Two-sided bounds on the ionization energies of diazirine

Diazirine, CH₂N₂, has the SMILES C1N=N1, whose order numbers its heavy atoms. The conformer taken has these (x, y, z) in Å and their images under x → −x and y → −y: C1 (0, 0, 0.32), N2 (0, −0.61, −1.03), H on C1 (−0.93, 0, 0.87). Ĥ is the Coulomb Hamiltonian of 10 electrons (12 more are frozen) in 9 orbitals: 1b₁² 5a₁² 6a₁² 2b₁² 3b₂² of Hartree–Fock (RHF) in cc-pVDZ, and the span of their 4 most occupied MP2 natural virtuals. Its rounded integrals define a finite-basis problem, not the continuum one. Energies are in eV, with totals counted from E(RHF) = −147.847 Eh. The Fock levels are 1b₁ −18.59 (42% on C1), 5a₁ −17.99, 6a₁ −15.76, 2b₁ −13.27, 3b₂ −11.03 (42% on C1), 1a₂ 6.14, 4b₂ 10.36 (42% on C1), 7a₁ 18.45 (63% on C1) and 5b₂ 24.70. Percentages are uncertified weights of orbitals on atoms and, below, of vectors in excitations i → a of the RHF determinant (only the largest are listed).

ψ is the lowest of 1374 ¹A₁ states (in C₂v). Bound the vertical ionization energies I₁ ≤ I₂ ≤ …, counted within each symmetry, to ²B₂, ²B₁ and ²A₁ states of CH₂N₂⁺ in the same orbitals, with trial spaces of up to n + 1 holes and n particles (1h, 2h1p, …) and sharp floors under higher levels. Bounds are rounded outwards. Widths are taken from the printed bounds; other table entries, intermediate steps and diagnostics use unrounded values.

As exceptions, the intervals for I + ε and comparisons between bounds come from the printed numbers. In the tables, the Ritz value θ₁ is an upper bound, and so is rounded up.

A converged Temple bound fixes ψ's energy at −3.2170. Counted from there, Ritz values θ_j are upper bounds on I_j. Let W be the Gram matrix of their residuals, with W₁₁ = σ₁². Let β_m be level m + 1, rounded down after an untimed diagonalization and proved by a Cholesky factorization, so that I_(m+1) ≥ β_m. If θ_m < β_m, the eigenvalues of the m×m matrix θ_j δ_jk − W_jk/√((β_m − θ_j)(β_m − θ_k)) are lower bounds on I₁ to I_m (Lehmann; Temple for m = 1).

²B₂ has 2212 states, beginning with 92% 3b₂ hole, 65% 6a₁ 2b₁ → 1a₂, 64% 3b₂² → 4b₂ and 62% 6a₁ 2b₁ → 1a₂, and β₁ = 21.81, β₂ = 21.93 and β₃ = 23.55. The bare 3b₂ hole has θ = 11.031 + 3.217, and 16% of its variance is from 2h1p terms; its largest part is 14% 6a₁ 2b₁ 3b₂ → 1a₂ 5b₂. At 5h4p, θ₁ = 11.131, θ₂ = 21.826, W₁₁ = 0.4709, W₂₂ = 1.164 and |W₁₂| = 0.02281. Temple gives I₁ ≥ 11.131 − 0.4709/(21.81 − 11.131) ≈ 11.08. For m = 2 the diagonal is 11.131 − 0.4709/10.799 = 11.09 and 21.826 − 1.164/0.104 = 10.63, and the coupling 0.02281/√(10.799×0.104) = 0.0215, so I₁ ≥ 10.68 and I₂ ≥ 11.08.
space | size | ms | θ₁ | σ₁ | I₁ ≥ (m = 1) | I₁ ≥ (m = 2) | I₁ ≥ (m = 3) | I₂ without β₁
1h | 1 | 4 | 14.25 | 12.1 | −5.20 | – | – | –
2h1p | 31 | 8 | 13.51 | 10.5 | 0.32 | – | – | ≤ 23.77
3h2p | 199 | 8 | 11.33 | 3.91 | 9.86 | – | −408 | [−49.04, 22.94]
4h3p | 733 | 53 | 11.22 | 2.70 | 10.52 | −106 | 10.62 | [14.71, 21.90]
5h4p | 1479 | 400 | 11.132 | 0.686 | 11.087 | 10.680 | 11.093 | [20.44, 21.83]
6h5p | 2013 | 690 | 11.1277 | 0.256 | 11.1214 | 11.1215 | 11.1223 | [21.779, 21.811]
At 3h2p, m = 3 is 290 times looser than Temple.

²B₁ has 2208 states, beginning with 91% 2b₁ hole, 86% 1b₁ hole, 89% 6a₁ 3b₂ → 1a₂ and 93% 6a₁ 3b₂ → 1a₂, and β₁ = 17.95, β₂ = 20.51 and β₃ = 21.42. The bare 2b₁ hole has θ = 13.270 + 3.217, and 15% of its variance is from 2h1p terms; its largest part is 12% 5a₁ 2b₁ 3b₂ → 4b₂ 7a₁. At 3h2p, Temple gives I₁ ≥ 13.537 − 3.700²/(17.95 − 13.537) ≈ 10.43.
space | size | ms | θ₁ | σ₁ | I₁ ≥ (m = 1) | I₁ ≥ (m = 2) | I₁ ≥ (m = 3) | I₂ without β₁
1h | 2 | 8 | 16.49 | 11.7 | −76.75 | – | – | ≤ 21.81
2h1p | 22 | 7 | 15.69 | 10.3 | −31.37 | – | – | ≤ 20.51
3h2p | 206 | 9 | 13.54 | 3.70 | 10.43 | 8.59 | −7338 | [12.49, 18.27]
4h3p | 722 | 47 | 13.45 | 2.72 | 11.79 | 12.11 | 12.36 | [15.69, 18.06]
5h4p | 1486 | 330 | 13.356 | 0.633 | 13.268 | 13.297 | 13.304 | [17.75, 17.97]
6h5p | 2002 | 750 | 13.354 | 0.332 | 13.329 | 13.337 | 13.339 | [17.917, 17.956]
At 5h4p, m = 3 is 1.7 times as tight as Temple. At 3h2p, m = 3 is 2400 times looser than Temple.

²A₁ has 2212 states, beginning with 81% 6a₁ hole, 56% 5a₁ hole, 65% 2b₁ 3b₂ → 1a₂ and 73% 2b₁ 3b₂ → 1a₂, and β₁ = 17.38, β₂ = 18.39 and β₃ = 21.43. The bare 6a₁ hole has θ = 15.762 + 3.217, and 16% of its variance is from 2h1p terms; its largest part is 12% 5a₁ 6a₁ 3b₂ → 4b₂ 7a₁. At 3h2p, Temple gives I₁ ≥ 15.492 − 3.955²/(17.38 − 15.492) ≈ 7.20.
space | size | ms | θ₁ | σ₁ | I₁ ≥ (m = 1) | I₁ ≥ (m = 2) | I₁ ≥ (m = 3) | I₂ without β₁
1h | 2 | 7 | 18.98 | 11.6 | – | – | – | ≤ 21.21
2h1p | 23 | 6 | 17.66 | 9.72 | – | – | −71.03 | [−15.32, 19.39]
3h2p | 205 | 7 | 15.50 | 3.95 | 7.20 | −16.63 | 2.67 | [11.68, 17.77]
4h3p | 726 | 41 | 15.33 | 2.59 | 12.04 | 10.85 | 14.20 | [15.78, 17.47]
5h4p | 1486 | 390 | 15.228 | 0.647 | 15.033 | 15.080 | 15.158 | [17.23, 17.39]
6h5p | 2007 | 720 | 15.225 | 0.249 | 15.195 | 15.204 | 15.214 | [17.369, 17.383]
At 4h3p, m = 3 is 2.9 times as tight as Temple. At 3h2p, m = 2 is 3.9 times looser than Temple.

The best bounds, including those from β, compare with Koopmans' theorem (ε is the Fock level, as rounded) as follows, for the distinct tabulated levels enclosed to within 2 eV:
state | largest part | I | width/I | Koopmans' −ε | I + ε
1 ²B₂ | 92% 3b₂ hole | [11.1223, 11.1277] | 0.049% | 11.03 | [0.0923, 0.0977]
1 ²B₁ | 91% 2b₁ hole | [13.339, 13.354] | 0.11% | 13.27 | [0.069, 0.084]
1 ²A₁ | 81% 6a₁ hole | [15.214, 15.225] | 0.072% | 15.76 | [−0.546, −0.535]
2 ²A₁ | 56% 5a₁ hole | [17.38, 17.383] | 0.017% | 17.99 | [−0.610, −0.607]
2 ²B₁ | 86% 1b₁ hole | [17.95, 17.956] | 0.033% | 18.59 | [−0.640, −0.634]
2 ²B₂ | 65% 6a₁ 2b₁ → 1a₂ | [21.81, 21.811] | 0.0046% | – | –